Spectral gap of a quantum graph with eight vertices and twelve wires

The wires are AE, BF of length 1; FG of length 2; AB, AC, CE, DF of length 3; AG, BD, CF, DE, GH of length 4. The Hamiltonian is −d²/dx², with ψ continuous and outgoing slopes that add up to zero at each vertex, so λ₁ = 0. Bound the gap λ₂. Which wire's length matters most?

Bounds are rounded outwards (lower ones down, upper ones up). Percentages and ratios come from the printed bounds.

Cutting GH disconnects the graph, so rearrangement compares it only with an interval of the same length 36 (Nicaise): λ₂ ≥ π²/1296 ≥ 0.00761.

From above, take ψ linear on each wire, with A = −1, B = −1, C = −2, D = −2, E = −2, F = 0, G = 5, H = 12.

wire | ℓ | ∫ψ′² | ∫ψ | ∫ψ²
AB | 3 | 0 | −3 | 3
AC | 3 | 1/3 | −9/2 | 7
AE | 1 | 1 | −3/2 | 7/3
AG | 4 | 9 | 8 | 28
BD | 4 | 1/4 | −6 | 28/3
BF | 1 | 1 | −1/2 | 1/3
CE | 3 | 0 | −6 | 12
CF | 4 | 1 | −4 | 16/3
DE | 4 | 0 | −8 | 16
DF | 3 | 4/3 | −3 | 4
FG | 2 | 25/2 | 5 | 50/3
GH | 4 | 49/4 | 34 | 916/3
all | 36 | 116/3 | 21/2 | 1228/3

With its mean removed, λ₂ ≤ (116/3)/(1228/3 − (21/2)²/36) = 1856/19501 ≤ 0.09518.

On all such functions, ∫ψ′² − 0.093∫ψ² has the diagonal (1.576, 1.335, 0.6067, 0.4923, 1.335, 1.773, 0.69, 0.126) and the off-diagonals −1.0155 for ℓ = 1, −0.531 for ℓ = 2, −0.3798 for ℓ = 3 and −0.312 for ℓ = 4. Of its pivots 1.58, 1.24, 0.508, 0.413, −0.572, 2.69, 0.808, 0.0055, one is negative, so these functions' gap exceeds 0.093. The rest of a general ψ vanishes at the vertices, adds its energy without a cross term, and costs at least π²/16. By Cauchy–Schwarz, 1/λ₂ ≤ 1/0.093 + 16/π², so λ₂ ≥ 0.08081. Dividing the wires into equal elements, the same two arguments give:

length | nodes | lower | upper | width/upper | time
1 | 32 | 0.08518 | 0.08593 | 0.87% | 2 ms
1/2 | 68 | 0.08528 | 0.08547 | 0.22% | 4 ms
1/4 | 140 | 0.085305 | 0.085352 | 0.055% | 10 ms
1/8 | 284 | 0.085311 | 0.085324 | 0.015% | 60 ms

On a wire of length ℓ, a solution of energy k² is fixed by its end values, which allows an exact count. The number of levels below k² is Σ⌊kℓ/π⌋ plus the number of negative Gaussian pivots of the vertex matrix with diagonal Σ cot kℓ and off-diagonals −1/sin kℓ.

Here every kℓ is below π, so only the pivots count.

k | pivots, A to H | count
0.29208 | 5.42, 4.27, 1.76, 1.40, −1.95, 9.50, 2.77, 3.9×10⁻⁵ | 1
0.29209 | 5.42, 4.27, 1.76, 1.40, −1.95, 9.50, 2.77, −3.4×10⁻⁵ | 2

The count alone gives 0.0853107 ≤ λ₂ ≤ 0.0853166, and its lower bound is 11 times the first one. The elements' best lower bound is sharper, so in all 0.085311 ≤ λ₂ ≤ 0.0853166.

Shortening a wire cannot lower λ₂. Here each in turn loses a length of 1/2.

wire | trial ψ at its vertices | new λ₂ ≥ | new λ₂ ≤ | change of midpoint
GH | 5, 12 | 0.097959 | 0.097960 | +15%
AG | −1, 5 | 0.088310 | 0.088311 | +3.5%
FG | 0, 5 | 0.092269 | 0.092270 | +8.2%
CF | −2, 0 | 0.085851 | 0.085852 | +0.63%
DF | −2, 0 | 0.086039 | 0.086040 | +0.85%
AC | −1, −2 | 0.085794 | 0.085795 | +0.56%
AE | −1, −2 | 0.086479 | 0.086480 | +1.4%
BD | −1, −2 | 0.085766 | 0.085767 | +0.53%
BF | −1, 0 | 0.086240 | 0.086242 | +1.1%
AB | −1, −1 | 0.085483 | 0.085484 | +0.20%
CE | −2, −2 | 0.085866 | 0.085867 | +0.65%
DE | −2, −2 | 0.085952 | 0.085953 | +0.75%

Among these, the largest rise is 15%, for GH.